Moment hierarchy for the spin-1/2 Heisenberg model on the frustrated bilayer triangular lattice, J = (1, 1, 1)

Spins 1/2 sit on the infinite frustrated bilayer triangular lattice. Its 2D cell has two sites (A1, A2), and A1(1,0) is A1 shifted by (1,0) cells. Each cell's 13 bonds form three symmetry classes:
class 1, J₁ = 1: A1–A1(1,0), A1–A1(0,1), A1–A1(1,−1), A2–A2(1,0), A2–A2(0,1), A2–A2(1,−1) (in a layer, making separate nets)
class 2, J₂ = 1: A1–A2 (rungs, making dimers)
class 3, J₃ = 1: A1–A2(1,0), A1–A2(−1,0), A1–A2(0,1), A1–A2(0,−1), A1–A2(1,−1), A1–A2(−1,1) (diagonals between the layers, making a connected net)
H = Σ J Sᵢ·Sⱼ counts each bond once, with ħ = 1. Bound the ground-state energy per site, e.

Bounds and proved ranges are rounded outwards (lower ends down, upper ends up), and a tiny safety margin can shift even round values. Gaps and percentages come from the printed numbers.

Let c₁, c₂, c₃ be the means of ⟨S·S⟩ over each class. Then e = 3c₁ + 0.5 c₂ + 3c₃. Squares give a first bound. Their four-spin terms cancel by S×S = iS, and an unbonded pair is given its extreme S·S.
Let S be A1's spin, and L₁ the sum over A1(1,0), A1(−1,0), A1(0,1), A1(0,−1), A1(1,−1), A1(−1,1), L₂ the spin of A2 and L₃ the sum over A2(1,0), A2(−1,0), A2(0,1), A2(0,−1), A2(1,−1), A2(−1,1). For U = −1.5 S − 0.2 L₁ − 0.5 L₂ − 0.2 L₃ + iS×(0.4 L₁ + L₂ + 0.4 L₃) and V = 0.8 + S·(0.4 L₁ + L₂ + 0.4 L₃),
  0 ≤ U†·U + V² = 2.3275 + 2.12 S·L₁ + 4.1 S·L₂ + 2.12 S·L₃ + 0.16 L₁² + 0.8 L₁·L₂ + 0.32 L₁·L₃ + L₂² + 0.8 L₂·L₃ + 0.16 L₃².
On average S·L₁ = 6c₁, S·L₂ = c₂, S·L₃ = 6c₃, L₁² ≤ 9 + 12c₁, L₁·L₂ = 6c₃, L₁·L₃ ≤ 4.5 + 6c₂ + 12c₃, L₂² = 0.75, L₂·L₃ = 6c₁ and L₃² ≤ 9 + 12c₁, so 21.36 c₁ + 6.02 c₂ + 21.36 c₃ ≥ −7.3975.
Multiplying by 0.1404 gives e ≥ −1.03861 + R, with the remainder R = 0.00106 c₁ − 0.34521 c₂ + 0.00106 c₃ (rounded away from zero). Since c₁ ≥ −3/4, c₂ ≤ 1/4 and c₃ ≥ −3/4, R ≥ −0.0879. So e ≥ −1.1266.

Any state bounds e from above. These repeat a unit along the given cell vectors, perhaps with commuting or disjoint gates on top, so that interval arithmetic can evaluate them on the infinite lattice.
optimized unit | repeated by | e ≤
six unentangled spins | (1,1) (1,−2) | −0.625 + 10⁻⁶
six spins with 39 commuting gates exp(−iθSᶻSᶻ), one a bond, in local axes | (1,1) (1,−2) | −0.7523
one 16-site and one 8-site cluster | (3,0) (2,−4) | −0.7071
one 16-site and one 2-site cluster joined by four 4-site gates | (3,0) (0,3) | −0.7408

The matrix ⟨P†Q⟩ over any list of operators is positive semidefinite in every state. A ground state averaged over symmetries keeps its energy, so entries can be equated under translations and 24 point operations, and many vanish or coincide by spin symmetries and time reversal. Optimizing over the remaining entries, or moments, is a semidefinite program, whose dual certificate is verified in interval arithmetic. The list is centred on A1, with 1 included, and reach is the sum of an operator's sites' distances from the centre, in bonds. For example, with A1, A1(1,0), A2 as sites 0 to 2, the matrix's real part, summed over components, includes
P \ Q | S₀ | S₁ | S₂ | iS₀×S₁ | iS₀×S₂
S₀ | 3/4 | c₁ | c₂ | −c₁ | −c₂
S₁ | c₁ | 3/4 | c₃ | c₁ | 0
S₂ | c₂ | c₃ | 3/4 | 0 | c₂
iS₀×S₁ | −c₁ | c₁ | 0 | 3/8 − (1/2)c₁ | (1/2)c₃
iS₀×S₂ | −c₂ | 0 | c₂ | (1/2)c₃ | 3/8 − (1/2)c₂

rung | operators added (how many) | moments | e ≥ | relative gap to −0.7523 | uncertified c₁, c₂, c₃ | seconds
1 | Sᵢ to reach 1 (14) | 7 | −1.8751 | 149% | −0.38, 0.75, −0.38 | <0.1
2 | Sᵢ to reach 3 (74) | 31 | −1.8751 | 149% | −0.38, 0.75, −0.38 | <0.1
3 | Sᵢ·Sⱼ on bonds to reach 4 (187) | 238 | −1.1457 | 52% | −0.21, 0.25, −0.21 | 0.4
4 | Sᵢ×Sⱼ on bonds to reach 3 (127) | 473 | −0.8908 | 18% | −0.17, 0.25, −0.17 | 1
5 | rank-2 SᵢSⱼ on bonds to reach 4 (187) | 620 | −0.8907 | 18% | −0.17, 0.25, −0.17 | 2
6 | products of spins two steps apart to reach 2 (180) | 1335 | −0.8522 | 13% | −0.16, 0.25, −0.16 | 5
7 | Sᵢ to reach 6 (254); Sᵢ·Sⱼ on bonds to reach 6 (397); Sᵢ×Sⱼ on bonds to reach 4 (187); rank-2 SᵢSⱼ on bonds to reach 6 (397) | 2987 | −0.8436 | 12% | −0.16, 0.25, −0.16 | 62
Rank 2 is the symmetric traceless part of the tensor product, and pairs two steps apart get all three products. The levels of a bond require −c₂ ≥ −0.25, but rungs 1 and 2 have −0.75 and −0.75. Rung 3 has −0.25.

Starting from rung 6's −0.8522, each group of operators is either dropped or extended by one shell, and the extensions' gains were used to choose rung 7:
operators | e ≥ if dropped | next reach (how many) | moments | e ≥ if extended
Sᵢ | −0.8715 | 4 (122) | 1353 | −0.8476
Sᵢ·Sⱼ on bonds | −0.8523 | 5 (307) | 1639 | −0.8522
Sᵢ×Sⱼ on bonds | −0.8633 | 4 (187) | 1335 | −0.8520
rank-2 SᵢSⱼ on bonds | −0.8522 | 5 (307) | 2243 | −0.8522
products of spins two steps apart | −0.8907 | 3 (540) | 2156 | −0.8516
Dropping products of spins two steps apart costs most, 0.0385 or 39% of that rung's gap. Of the extensions that were run, that of Sᵢ gains most, 0.0046 or 4.6% of that rung's gap. Adding Sᵢ·Sⱼ on bonds gained 0.7294 at first, but only 0.0001 of that is lost by dropping them now.

Rung 7 raises the −1.1266 worked out above to −0.8436, with a separate certificate that isn't printed. So −0.8436 ≤ e ≤ −0.7523, which is 0.1273 to 0.2186 below the unentangled state's −0.625. Diagonalizing 18 sites with periods (3,0) (0,3) gives an uncertified −0.8750, which the lower bound rules out for the infinite lattice. Minimizing and maximizing a mean under rung 6 and e ≤ −0.7523 bounds it too.
symmetry-averaged mean | rung 7, uncertified | best trial state | proved range
c₁ | −0.161 | −0.146 | −0.202 to −0.045
c₂ | 0.250 | 0.250 | ≥ 0.040
c₃ | −0.161 | −0.146 | −0.227 to −0.070
S·S on A1–A1(1,1) (2 steps) | 0.200 | not run | ≥ 0.035
S·S on A1–A1(2,0) (2 steps) | −0.076 | not run | −0.172 to 0.117
S·S on A1–A1(2,1) (3 steps) | −0.107 | not run | −0.196 to 0.050
S·S on A1–A2(2,1) (3 steps) | −0.107 | not run | not run
S·S on A1–A1(2,2) (4 steps) | 0.201 | not run | not run

At other values of the spin S, rung 6 and a state with commuting gates, its repeating unit and angles chosen afresh for each row, give these bounds, beside the rung's uncertified means, all divided by S²:
S | e/S² ≥ | e/S² ≤ | relative gap | c₁ | c₂ | c₃ | S·S on A1–A1(1,1)
1 | −2.9373 | −2.7547 | 6.6% | −0.57 | 1.00 | −0.57 | 0.90
3/2 | −2.7862 | −2.6697 | 4.4% | −0.55 | 1.00 | −0.55 | 0.93
2 | −2.7125 | −2.6272 | 3.2% | −0.54 | 1.00 | −0.54 | 0.95
5/2 | −2.6689 | −2.6017 | 2.6% | −0.53 | 1.00 | −0.53 | 0.96
3 | −2.6401 | −2.5847 | 2.1% | −0.52 | 1.00 | −0.52 | 0.97